Handy–Bessis bounds for the potential 3/r + 0.25r (three dimensions, ℓ = 3)

A particle in three dimensions has H = p² + V(r), with V = 3/r + 0.25r and ħ = 2m = 1. Its angular momentum is ℓ = 3. Bound the lowest level of this sector, E₀.

Bounds, including derived ones, are rounded outwards (lower ones down, upper ones up). Widths and widening factors come from the printed numbers.

The reduced radial function u obeys −u″ + Uu = Eu, with U = 12r⁻² + 3r⁻¹ + 0.25r, and vanishes at the origin like r⁴. The lowest state has no node, so μₜ = ∫rᵗ Gu dr, with G = r⁴, are the moments of a positive measure. For a test function Gh, (H − E)Gh = GR with
  R = −h″ − 8r⁻¹h′ + (0.25r + 3r⁻¹ − E)h.
At E = E₀, ∫GRu dr = 0. Taking h = rᵗ gives
  0.25μₜ₊₁ − Eμₜ + 3μₜ₋₁ − t(t + 7)μₜ₋₂ = 0
With μ₀ = 1, in terms of E and μ₁,
  μ₋₁ = (4E − μ₁)/12
  μ₂ = (−36 + 32E − 8μ₁ + 12Eμ₁)/3
  μ₃ = (216 − 144E + 128E² − 36μ₁ − 32Eμ₁ + 48E²μ₁)/3
  μ₄ = (432 + 480E − 576E² + 512E³ + 456μ₁ − 288Eμ₁ − 128E²μ₁ + 192E³μ₁)/3
  μ₅ = (−8928 + 9088E + 384E² − 2304E³ + 2048E⁴ − 976μ₁ + 4320Eμ₁ − 1728E²μ₁ − 512E³μ₁ + 768E⁴μ₁)/3

Their Hankel matrix must be positive, also when weighted by r⁻¹. For instance,
  μ₂ − μ₁² = (−36 + 32E − 8μ₁ + 12Eμ₁ − 3μ₁²)/3 ≥ 0
  μ₁μ₃ − μ₂² = (−1296 + 2304E − 1024E² + 72μ₁ + 944Eμ₁ − 384E²μ₁ − 172μ₁² + 96Eμ₁²)/9 ≥ 0
Where that fails, some h has R > 0, which the integral above forbids at E₀. At E = 2.5,
  h = r⁵ + 1000r⁴ − 46000r³ + 790000r² − 6075000r + 17730000
  h′ = 5r⁴ + 4000r³ − 138000r² + 1580000r − 6075000
  h″ = 20r³ + 12000r² − 276000r + 1580000
  R = 0.25r⁶ + 247.5r⁵ − 13997r⁴ + 315440r³ − 3675750r² + 23370000r − 76770000 + 101790000r⁻¹
R is positive for r > 0, with minimum 1900 at r ≈ 5.16. As h > 0 too, the local energy E + R/h exceeds E, and E₀ > 2.5 (Barta).
At E = 2.7,
  h = r⁷ + 200r⁶ − 15000r⁵ + 400000r⁴ − 5210000r³ + 33770000r² − 88600000r + 8770000
  h′ = 7r⁶ + 1200r⁵ − 75000r⁴ + 1600000r³ − 15630000r² + 67540000r − 88600000
  h″ = 42r⁵ + 6000r⁴ − 300000r³ + 4800000r² − 31260000r + 67540000
  R = 0.25r⁸ + 47.3r⁷ − 4287r⁶ + 141002r⁵ − 2443100r⁴ + 24609500r³ − 146559000r² + 499022500r − 897339000 + 735110000r⁻¹
R is positive for r > 0, with minimum 12000 at r ≈ 8.00. Here h changes sign at r ≈ 0.103 and 10.3. Kept only where h < 0, so that hR < 0, the test function is a trial state of energy below E, so E₀ < 2.7.
The table has the best bounds found as more moments are used, each with an exactly checked h. Diagonalization guides the search for E. The interval's width is relative to the first excitation energy in this sector, E₁ − E₀ ≈ 0.451.

moments up to | matrix size | E₀ | width | seconds
r² | 2 | ≥ 1.73 | — | 0.03
r⁴ | 3 | ≥ 2.30 | — | 0.04
r⁶ | 4 | [2.51, 3.47] | 2.1 | 0.07
r⁸ | 5 | [2.545, 2.65] | 0.23 | 0.05
r¹⁰ | 6 | [2.545, 2.569] | 0.053 | 0.07
r¹² | 7 | [2.5595, 2.5642] | 0.010 | 0.08
r¹⁴ | 8 | [2.56260, 2.5642] | 0.0035 | 0.09
r¹⁶ | 9 | [2.56286, 2.56308] | 4.9×10⁻⁴ | 0.1
r²⁰ | 11 | [2.5629269, 2.5629347] | 1.7×10⁻⁵ | 0.1
r²⁴ | 13 | [2.56293143, 2.56293171] | 6.2×10⁻⁷ | 0.2
r²⁸ | 15 | [2.562931568, 2.562931578] | 2.2×10⁻⁸ | 0.3

With moments up to r¹⁰: leaving out the matrix weighted by r⁻¹ widens the interval to [2.545, 2.581], by a factor of 1.5. Any positive factor may multiply both the measure and the test function, which changes the recursion. With moments up to r¹⁰, and factors scaled to the diagonalized state's size:

factor | E₀ | width
exp(−0.3r) | [2.5617, 2.5670] | 0.012
exp(−0.8r) | [2.56265, 2.56330] | 0.0014
exp(−2r) | [2.5624, 2.569] | 0.015

With the factor exp(−0.8r),
  R = −h″ + (1.6 − 8r⁻¹)h′ + (0.25r − 0.64 + 9.4r⁻¹ − E)h
  0.25μₜ₊₁ − [0.64 + E]μₜ + 0.2(8t + 47)μₜ₋₁ − t(t + 7)μₜ₋₂ = 0
At E = 2.552,
  h = r⁵ − 20r⁴ + 80r³ + 300r² − 360r + 1150
  h′ = 5r⁴ − 80r³ + 240r² + 600r − 360
  h″ = 20r³ − 240r² + 480r + 600
  R = 0.25r⁶ − 8.192r⁵ + 101.24r⁴ − 556.36r³ + 968.4r² + 2816.62r − 13030.8 + 13690r⁻¹
R is positive for r > 0, with minimum 7.0 at r ≈ 5.79. Also h > 0, so E₀ > 2.552.
At E = 2.565,
  h = r⁷ + 100r⁶ − 4900r⁵ + 76000r⁴ − 504000r³ + 1490000r² − 3110000r + 1890000
  h′ = 7r⁶ + 600r⁵ − 24500r⁴ + 304000r³ − 1512000r² + 2980000r − 3110000
  h″ = 42r⁵ + 3000r⁴ − 98000r³ + 912000r² − 3024000r + 2980000
  R = 0.25r⁸ + 21.795r⁷ − 1524.9r⁶ + 36506.5r⁵ − 462640r⁴ + 3482620r³ − 16053750r² + 44334050r − 67087450 + 42646000r⁻¹
R is positive for r > 0, with minimum 1100 at r ≈ 7.26. Here h changes sign at r ≈ 0.885 and 12.3, so E₀ < 2.565.

moments up to | E₀ with this factor | width | seconds
r² | ≥ 2.46 | — | 0.02
r⁴ | [2.46, 2.609] | 0.33 | 0.04
r⁶ | [2.555, 2.596] | 0.091 | 0.05
r⁸ | [2.5592, 2.5643] | 0.011 | 0.06
r¹⁰ | [2.56265, 2.56330] | 0.0014 | 0.06
r¹² | [2.562907, 2.56302] | 2.5×10⁻⁴ | 0.07
r¹⁴ | [2.562915, 2.5629338] | 4.2×10⁻⁵ | 0.08
r¹⁶ | [2.56293107, 2.5629336] | 5.6×10⁻⁶ | 0.1
r²⁰ | [2.562931554, 2.562931580] | 5.8×10⁻⁸ | 0.2

Together, these bounds put E₀ in [2.562931568, 2.562931578].

Perturbation theory about the Coulomb potential −6.4/r, whose lowest state is r⁴ exp(−0.8r), multiplies that state by 1 + h₁ + h₂ + …, with
  h₁ = (376r − 25r²)/320
  h₂ = (3063399r² − 426200r³ + 15000r⁴)/4915200
Its partial sums, of the terms as rounded, compare with the best bounds on E₀ as follows.

order | energy term | sum | (sum − nearer bound)/(E₁ − E₀)
0 and 1 | 2117/800 ≈ 2.6463 | 2.6463 | 0.18
2 | ≈ −0.1735 | 2.4728 | −0.20
3 | ≈ 0.1913 | 2.6641 | 0.22
4 | ≈ −0.2125 | 2.4516 | −0.25
5 | ≈ 0.2593 | 2.7109 | 0.33
6 | ≈ −0.5287 | 2.1822 | −0.84

Let E* be the lowest level for ℓ = 4. With test functions r⁵ exp(−0.8r) h,
  R = −h″ + (1.6 − 10r⁻¹)h′ + (0.25r − 0.64 + 11r⁻¹ − E)h
  0.25μₜ₊₁ − [0.64 + E]μₜ + 0.2(8t + 55)μₜ₋₁ − t(t + 9)μₜ₋₂ = 0
  μ₋₁ = (64 + 100E − 25μ₁)/1100
  μ₂ = (−13220 + 1000E + 454μ₁ + 1100Eμ₁)/275
  μ₃ = (−241080 − 1258000E + 100000E² − 361444μ₁ + 115800Eμ₁ + 110000E²μ₁)/6875
At E = 2.778,
  h = r⁵ + 300r⁴ − 8600r³ + 74000r² − 193000r + 247000
  h′ = 5r⁴ + 1200r³ − 25800r² + 148000r − 193000
  h″ = 20r³ + 3600r² − 51600r + 148000
  R = 0.25r⁶ + 71.582r⁵ − 3156.4r⁴ + 53044.8r³ − 452662r² + 2081824r − 4904046 + 4647000r⁻¹
R is positive for r > 0, with minimum 220 at r ≈ 6.60. Also h > 0, so E* > 2.778.
At E = 2.792,
  h = r⁷ + 1000r⁶ − 40500r⁵ + 580000r⁴ − 3405000r³ + 7400000r² − 14250000r + 3800000
  h′ = 7r⁶ + 6000r⁵ − 202500r⁴ + 2320000r³ − 10215000r² + 14800000r − 14250000
  h″ = 42r⁵ + 30000r⁴ − 810000r³ + 6960000r² − 20430000r + 14800000
  R = 0.25r⁸ + 246.568r⁷ − 13534.8r⁶ + 304484r⁵ − 3701310r⁴ + 26462960r³ − 112918300r² + 277516000r − 355391600 + 184300000r⁻¹
R is positive for r > 0, with minimum 22000 at r ≈ 8.07. Here h changes sign at r ≈ 0.310 and 12.8, so E* < 2.792.
Moments up to r²⁰ put E* in [2.788724380, 2.788724428], and E* − E₀ in [0.225792802, 0.225792860].